A Peierls distortion of the spinless t–V model on a chain with four-rings, 8-rings and six sites per cell at n = 1/2

Spinless fermions move on an infinite one-dimensional lattice with sites A, B, C, D, E and F in each cell. Each cell's bonds, with the far end's cell offset in brackets, are of two types:
  α: A–C, A–D, B–C, B–D
  β: C–E, D–F, D–F(1), E–C(1)
Coordination numbers are 2 for A, B, E and F, and 4 for C and D.

  H = Σ_bonds [−t T_ij + V q_i q_j],

with T_ij = c†_i c_j + h.c. and q_i = n_i − ½. Here t = 1 and V = 1.5. There are n = 1/2 fermions per site, or 3 per cell, and e is the ground-state energy per site. A static distortion multiplies t by 1 + u on C–E and D–F, and by 1 − u on D–F(1) and E–C(1), at an elastic cost Ku² per site, with |u| ≤ 1. For which K does the minimum of Φ = e(u) + Ku² provably lie at u ≠ 0, and where?

Bounds on e, Φ and |u| are rounded outwards (lower ones down, upper ones up), and the limits on K down. Gaps come from the printed numbers.

Lower bounds come from Anderson's argument. In a symmetry-averaged state equivalent terms have equal means, so one cell of H has the same mean as any cluster operator h with the same total coefficient for each type of term. That mean is at least the lowest level of h over all particle numbers. The equivalent sites are A ~ B, C ~ D and E ~ F. At u ≠ 0 only the symmetries that keep the distortion count, so some types split. The coefficients are optimized on the sites A0 B0 C0 D0 F0 F1, and then on A0 B0 C0 D0 E0 F0 A1 B1 C1 D1 E1 F1 F2, there with T_ij and q_i q_j allowed on further pairs, in 6 s a point. Sites are named by position, so B1 is site B of cell 1. Upper bounds are from matrix-product states of bond dimension up to 56. The gap between the two is given relative to the energy 0.777 that the undistorted trial state gains over uncorrelated sites, filled at random. These have energy 0.

At u = 0, with sites numbered from 1 as listed, the coefficients on six sites round to
  h = −0.54(T_13 + T_23)/2 − 3.46(T_14 + T_24)/2 − 4(T_45 + T_46)/2 − 0.31(q_1 q_3 + q_2 q_3)/2 + 6.31(q_1 q_4 + q_2 q_4)/2 + 6(q_4 q_5 + q_4 q_6)/2.
With 0, 1, 2, … fermions the lowest levels are about 3.00, −5.234, −5.232, −4.85, −5.232, −5.234, 3.00. The proved minimum gives e ≥ −5.2342/6 ≥ −0.873.

At u = 0.5, the coefficients on six sites round to
  h = −0.47(T_13 + T_23)/2 − 3.53(T_14 + T_24)/2 − 3 T_45 − T_46 − 0.26(q_1 q_3 + q_2 q_3)/2 + 6.26(q_1 q_4 + q_2 q_4)/2 + 3 q_4 q_5 + 3 q_4 q_6.
The levels are about 3.00, −5.463, −5.464, −5.10, −5.464, −5.463, 3.00. The proved minimum gives e ≥ −5.4637/6 ≥ −0.911.

The table's other lower bounds, including all those on 13 sites, come from separate certificates that are not shown. Unless stated otherwise, what follows uses the better lower bound in each row.
u | lower bound, 6 sites | lower bound, 13 sites | upper bound | gap
0 | −0.873 | −0.836 | −0.777 | 7.6%
0.1 | −0.874 | −0.839 | – | –
0.2 | −0.879 | −0.844 | −0.776 | 8.8%
0.3 | −0.887 | −0.853 | −0.791 | 8.0%
0.4 | −0.898 | −0.865 | −0.808 | 7.3%
0.5 | −0.911 | −0.880 | −0.828 | 6.7%
0.6 | −0.927 | −0.897 | −0.866 | 4.0%
0.8 | −0.967 | −0.939 | −0.899 | 5.1%
1 | −1.014 | −0.987 | – | –

The lattice distorts if some trial state has Φ below the lower bound at u = 0:
  u = 0.2: −0.776 is too high
  u = 0.3: −0.791 is too high
  u = 0.4: −0.808 is too high
  u = 0.5: −0.828 is too high
  u = 0.6: (−0.836 + 0.866)/0.6² proves it for K < 0.083
  u = 0.8: (−0.836 + 0.899)/0.8² proves it for K < 0.098
So u ≠ 0 for every K < 0.098. The bound from six sites would reach K < 0.040. If the trial energy at u = 0 were exact, the limit would be 0.247.

A symmetry reverses u, and e is concave in u since H is linear in it. So between grid points e lies above the chords of the lower bounds. At K = 0.079 the best trial state has Φ ≤ −0.899 + 0.079 × 0.8² ≤ −0.848.
range of u | slope of the chord | Φ is at least | verdict
0 to 0.1 | −0.03 | −0.839 | excluded
0.1 to 0.2 | −0.05 | −0.841 | excluded
0.2 to 0.3 | −0.09 | −0.846 | excluded
0.3 to 0.4 | −0.12 | −0.853 | possible
0.4 to 0.5 | −0.15 | −0.861 | possible
0.5 to 0.6 | −0.17 | −0.869 | possible
0.6 to 0.8 | −0.21 | −0.889 | possible
0.8 to 1 | −0.24 | −0.908 | possible
Solving for the crossings, and rounding outwards, leaves 0.33 ≤ |u| ≤ 1.

At K = 0.054, u = 0.8 gives Φ ≤ −0.864, which leaves 0.47 ≤ |u| ≤ 1. At K = 0.2, u = 0.6 gives Φ ≤ −0.794, which leaves |u| ≤ 0.96. At K = 0.5, u = 0 gives Φ ≤ −0.777, which leaves |u| ≤ 0.44.